A donor in an oblate valley

The masses along x, y and z are 1, 1 and 0.5. In effective atomic units H = ½p_x² + ½p_y² + p_z² − 1/r. Enclose E, the third level with L_z = m = 0 and odd parity under z → −z, in the 3D continuum.

Bounds are rounded outwards (lower ones down, upper ones up). Gaps and percentages come from the printed numbers.

Lowering every inverse mass to 1 leaves a Coulomb level with n = 4, so E ≥ −1/(2·1·4²) ≥ −0.03125.

To prove E ≥ ε, show that H − ε has at most two negative eigenvalues. For a share t of the kinetic energy, write H − ε = [t(p² + λ²)/2 − 1/r] + W. The bracket is diagonal in the Sturmians, which are Coulomb functions with the common exponent λ and ⟨1/r⟩ = 1. Its entries are tλn − 1, with n = radial nodes + ℓ + 1, so only the first few are negative. W is a sum of squares ‖Xψ‖². Projecting each Xψ on a few Sturmians can only lower it, and leaves a finite matrix (Bazley–Fox).

Take t = 1, λ = 0.22 and ε = −0.02421, so that W = 0.5p_z² + 0.00001. Drop the last term, which is positive. Let c₁ to c₉ be ψ's coefficients on (nℓ) = 2p, 3p, 4p, 4f, 5p, 5f, 6p, 6f, 6h. The bracket is nonnegative on all others, and on these it gives
  −0.56c₁² − 0.34c₂² − 0.12c₃² − 0.12c₄² + 0.1c₅² + 0.1c₆² + 0.32c₇² + 0.32c₈² + 0.32c₉².
Projected on n ≤ 5, the term in p_z² adds
  0.1310(c₁ + (12/25)c₂ − (2√10/125)c₃ − 0.6072c₄ − (√5/25)c₅ − (3√5/25)c₆ − (√35/125)c₇ − (9√10/250)c₈)²
  + 0.1584(c₂ + (7√10/40)c₃ + (√10/60)c₄ − (√5/12)c₅ − (√5/4)c₆ − (√35/60)c₇ − (3√10/40)c₈)²
  + 0.1733(c₃ + (2/21)c₄ + (√2/3)c₅ + (√2/21)c₆ − (√14/21)c₇ − (3/7)c₈)²
  + 0.1634(c₄ + (5√2/52)c₆ − (4/39)c₈ − (5√35/39)c₉)²
  + 0.1540(c₅ + (1/7)c₆ + (2√7/7)c₇ + (3√2/14)c₈)²
  + 0.07555(c₆ + (√2/3)c₈ + (2√70/75)c₉)²
  + 0.05500(c₇)²
  + 0.05500(c₈)²
  + 0.05500(c₉)².
The sum has the diagonal −0.429, −0.151, 0.102, 0.0937, 0.299, 0.241, 0.470, 0.450, 0.473. Eliminating c₉ down to c₁ gives the pivots 0.473, 0.449, 0.464, 0.233, 0.268, 0.053, 0.043, −0.332, −0.548. With only two negative pivots, E ≥ −0.02421.

Now every square is projected on n ≤ N + 1 and ℓ ≤ max ℓ + 1. The upper bound is Rayleigh–Ritz's on n ≤ N, with its own λ, and both are checked in interval arithmetic.
N | max ℓ | functions | λ | t | lower | upper | gap/binding | seconds, given λ
4 | 3 | 4 | 0.2 | 0.99997 | −0.02256 | −0.0206 | 0.090 | 0.04
6 | 5 | 9 | 0.2 | 0.99997 | −0.02197 | −0.02173 | 0.011 | 0.04
8 | 7 | 16 | 0.25 | 0.7 | −0.021879 | −0.021825 | 0.0025 | 0.05
11 | 10 | 30 | 0.3 | 0.48 | −0.0218508 | −0.0218447 | 2.8e-4 | 0.05
15 | 11 | 54 | 0.4 | 0.27 | −0.02184664 | −0.021845928 | 3.3e-5 | 0.05
21 | 13 | 98 | 0.4 | 0.27 | −0.021846084 | −0.0218460117 | 3.3e-6 | 0.09
29 | 16 | 168 | 0.5 | 0.17 | −0.0218460212 | −0.0218460154 | 2.7e-7 | 0.2
The binding energy obeys 0.0218460154 ≤ −E ≤ 0.0218460212, and relative gaps use its lower end. The earlier lower bounds fall short of the best upper one by 43% (heaviest mass) and 11% (the worked projection).

At N = 15 and ε = −0.02184664, W = 0.365(p_x² + p_y²) + 0.865p_z² + 0.00024664. Without the term in p_x² + p_y², the bound is −0.040; without p_z², the bound is −0.074.

Keeping only the lowest angular momenta, at N = 15 and the same λ, with t searched afresh:
max ℓ | its weight in ψ at N = 29 (uncertified) | lower | upper
1 | 0.2905 | −0.034 | −0.0195
3 | 0.6703 | −0.0251 | −0.02133
5 | 0.0379 | −0.021879 | −0.021815
7 | 0.0012 | −0.0218475 | −0.0218449
9 | 3.0e-5 | −0.02184666 | −0.02184590

The best Ritz function's moments (uncertified) are ⟨1/r⟩ ≈ 0.0437, ⟨x² + y²⟩ ≈ 501, ⟨z²⟩ ≈ 402, ⟨p_x² + p_y²⟩ ≈ 0.0200 and ⟨p_z²⟩ ≈ 0.0119.

Other levels, bounded the same way:
sector | level | lower | upper | level − E ≥ | ≤
m = 0, even in z | 1 | −0.390903 | −0.390879 | −0.369057 | −0.369032
m = 1, even in z | 1 | −0.107280 | −0.107279 | −0.085434 | −0.085432
m = 1, odd in z | 1 | −0.040325 | −0.040323 | −0.018479 | −0.018476
m = 0, odd in z | 1 | −0.080815 | −0.080808 | −0.058969 | −0.058961

Varying the mass along z:
mass along z | binding at least | at most
0.15 | 0.011188 | 0.011189
0.35 | 0.017954 | 0.017956
0.5 | 0.021846 | 0.021847
0.7 | 0.026129 | 0.026131